Lowest level of a crossing of two quantum wells with 250 meV barriers

In this cross-section the outer rectangles reach to infinity. The inner column is 6 nm wide, and the inner row is 8 nm high.

 1  [2]  3
[4] [5] [6]
 7  [8]  9

Brackets mark the well material, with V = 0 and effective mass m = 0.067. Elsewhere V = 250 meV and m = 0.092. Bound the lowest level E of −∇·c∇ + V in the plane, where c = (38.1/m) meV·nm², and its binding energy below the continuum of the quantum wells. Where is the coarse lower bound's slack?

Bounds, including those on the binding energy, are rounded outwards (lower ones down, upper ones up). Gaps and binding energies come from the printed bounds.

In meV and nm, c = 568.7 in the well and 414.1 outside. Motion along any one column or row costs at least that line's one-dimensional lowest level ε.

line | well widths | ε ≥
column 1, 4, 7 | 8 nm | 41.9
column 2, 5, 8 | unbounded | 0
column 3, 6, 9 | 8 nm | 41.9
row 1, 2, 3 | 6 nm | 61
row 4, 5, 6 | unbounded | 0
row 7, 8, 9 | 6 nm | 61

The outermost lines put the continuum's edge between 41.949 and 41.950. With ε as the potential along the other axis, and the smaller c throughout, the adiabatic bound is E ≥ 23.7 by columns and 22.1 by rows. Hard walls around an 8 nm strip give E ≤ 568.7×π²/64 ≤ 87.8, too high to show binding.

Hersch's method gives each shared border its own number p, and adds p∫ψ² over that border to the energy on one side and −p∫ψ² on the other, which changes nothing in total. Each rectangle then separates into intervals with these Robin coefficients at their ends (c∂ψ/∂n + pψ = 0), and E is at least the lowest rectangle's level. The table gives each interval's two coefficients and its ground state, with rounded constants and coordinates measured within the rectangle, and adds up the exact levels, each rounded down.

rectangle | x ends: ground state | y ends: ground state | level ≥
1 | (open, −180): exp(0.435x) | (−240, open): exp(−0.580y) | 250 − 78.3 − 139.1 = 32.6
2 | (180, 180): cos(0.281x − 0.84) | (−80, open): exp(−0.141y) | 45.0 − 11.3 = 33.7
3 | (−180, open): exp(−0.435x) | (−240, open): exp(−0.580y) | 250 − 78.3 − 139.1 = 32.6
4 | (open, −50): exp(0.0879x) | (240, 240): sin(0.256y + 0.55) | −4.4 + 37.3 = 32.9
5 | (50, 50): cos(0.164x − 0.49) | (80, 80): cos(0.172y − 0.69) | 15.2 + 16.7 = 31.9
6 | (−50, open): exp(−0.0879x) | (240, 240): sin(0.256y + 0.55) | −4.4 + 37.3 = 32.9
7 | (open, −180): exp(0.435x) | (open, −240): exp(0.580y) | 250 − 78.3 − 139.1 = 32.6
8 | (180, 180): cos(0.281x − 0.84) | (open, −80): exp(0.141y) | 45.0 − 11.3 = 33.7
9 | (−180, open): exp(−0.435x) | (open, −240): exp(0.580y) | 250 − 78.3 − 139.1 = 32.6

Hence E ≥ 31.9, set by rectangle 5. Subdividing tightens this. Each row below uses the optimal p on its grid for the lower bound, and Rayleigh–Ritz with piecewise biquadratic functions for the upper one. Those end in exponential tails.

parts per inner side | per open side | numbers p | lower | upper | gap/binding | time
1 | 1 | 12 | 32.81 | 41.50 | 129% | 5 ms
2 | 2 | 60 | 34.73 | 35.65 | 14% | 10 ms
4 | 4 | 264 | 35.04 | 35.21 | 2.5% | 30 ms
8 | 8 | 1104 | 35.150 | 35.195 | 0.67% | 90 ms
16 | 17 | 4900 | 35.181 | 35.193 | 0.18% | 0.5 s

It binds by 6.756 to 6.769 meV (the table divides by the first), where the adiabatic bound allows 18.3 and the certificate 10.1.

With undivided rectangles, the best p makes all 9 levels equal, and their Lagrange multipliers act as probabilities. On the best trial state the 9 inequalities have a total slack of 35.193 − 32.81 ≈ 2.4. The shares, uncertified, are:

rectangle | multiplier | trial probability | slack
5 | 30.5% | 35.4% | 6.5%
4, 6 (each) | 23.8% | 23.3% | 6.1%
2, 8 (each) | 9.0% | 6.9% | 8.4%
1, 3, 7, 9 (each) | 1.0% | 1.1% | 16.1%
sum as rounded | 100.1% | 100.2% | 99.9%